The mixture A₆B₂ in a one-dimensional trap, with Gaussian forces

Six bosons A of mass 3 and two bosons B of mass 1 move in ℝ, each with p²/2m + ½mx² (ħ = ω = 1). A pair at distance r has V = exp(−r²) for AA, V = 2 exp(−r²) for AB and V = −0.5 exp(−r²) for BB. E is the ground-state energy.

Bounds, including those on the pairs' levels, are rounded outwards (lower ones down, upper ones up). The gap and percentages come from the printed numbers.

The total mass is 18 + 2 = 20. Post's identity makes H − 1/2 a sum of pair terms ½wp² + ½kr² + V, with k = mm′/20 and w = (m + m′)²/(20mm′). Bazley's projection certifies their levels.
pair | number | k | w | √(wk) | first order | level ≥
AA | 15 | 9/20 | 1/5 | 0.3000 | 0.1500 + 0.7746 | 0.7677
AB | 12 | 3/20 | 4/15 | 0.2000 | 0.1000 + 1.3093 | 0.5600
BB | 1 | 1/20 | 1/5 | 0.1000 | 0.0500 − 0.2887 | −0.3058
So E ≥ 0.5 + 15 × 0.7677 + 12 × 0.5600 − 0.3058 = 18.4297.

The internal kinetic energy of A₆ and B₂ can be reshared, since any normalized mix of pᵢ − P/N, pⱼ − P′/N′ and two species' relative momentum is conjugate to r, with P and P′ their total momenta. A share s from N bosons of total mass M gives like pairs w = 4s/M, and n unlike pairs √w = Σ√(s(N − 1)²/Mn) + √((M + M′)²/20MM′n). A gives 0.66 (was 9/10) to AA and 0.34 (was 1/10) to AB; B gives 0.83 (was 9/10) to AB and 0.17 (was 1/10) to BB (0.43 s to optimize).
pair | w, rounded down | √(wk) | first order | level ≥
AA | 0.66 × 2/9 ≥ 0.14666 | 0.256899 | 0.1284 + 0.7979 | 0.7480
AB | [√(0.34 × 25/216) + √(0.83 × 1/24) + √(5/108)]² ≥ 0.35940 | 0.2322 | 0.1161 + 1.2530 | 0.5953
BB | 0.17 × 2 ≥ 0.34000 | 0.1304 | 0.0652 − 0.2632 | −0.2594
Now E ≥ 0.5 + 15 × 0.7480 + 12 × 0.5953 − 0.2594 = 18.6042.

From above take exp(−½Σar²), with a = 0.17 for AA, 0.013 for AB and 0.24 for BB. A pair has ⟨r²⟩ = (1/2)R and ⟨exp(−r²)⟩ = (1 + R)^(−1/2), where R is its resistance in a network of conductances a. Modes within A have stiffness 6 × 0.17 + 2 × 0.013 = 1.046 and within B have stiffness 6 × 0.013 + 2 × 0.24 = 0.558. Energies are rounded up.
pair | R | (1/4)a(1/m + 1/m′) | (1/4)kR | ⟨V⟩ | all such pairs
AA | 2/1.046 ≈ 1.91205 | 0.0284 | 0.2152 | 0.5861 | 12.4455
AB | (5/6)/1.046 + (1/2)/0.558 + 1/0.1560 ≈ 8.103 | 0.0044 | 0.3039 | 0.6629 | 11.6544
BB | 2/0.558 ≈ 3.5842 | 0.1200 | 0.0449 | −0.2335 | −0.0686
With the centre of mass, E ≤ 24.5313.

So 18.6042 ≤ E ≤ 24.5313. The gap 5.9271 is 35% of the trial state's Σ|⟨V⟩| = 17.0, and resharing closed 3% of Post's. Gaussians of the unrounded widths overshoot the reshared levels by totals of 1.0871 for AA, 4.5911 for AB and 0.0945 for BB, leaving 0.1544 for the trial state's extra kinetic energy and rounding. Repulsion wins, as E is above the free 4.

Changing only AB gives:
V for AB | A's share to AB | Post | reshared | upper
−2 exp(−r²) | 0.56 | −6.556 | −5.806 | −3.061
exp(−r²) | 0.24 | 17.368 | 17.447 | 20.090
4 exp(−r²) | 0.39 | 19.366 | 19.610 | 31.593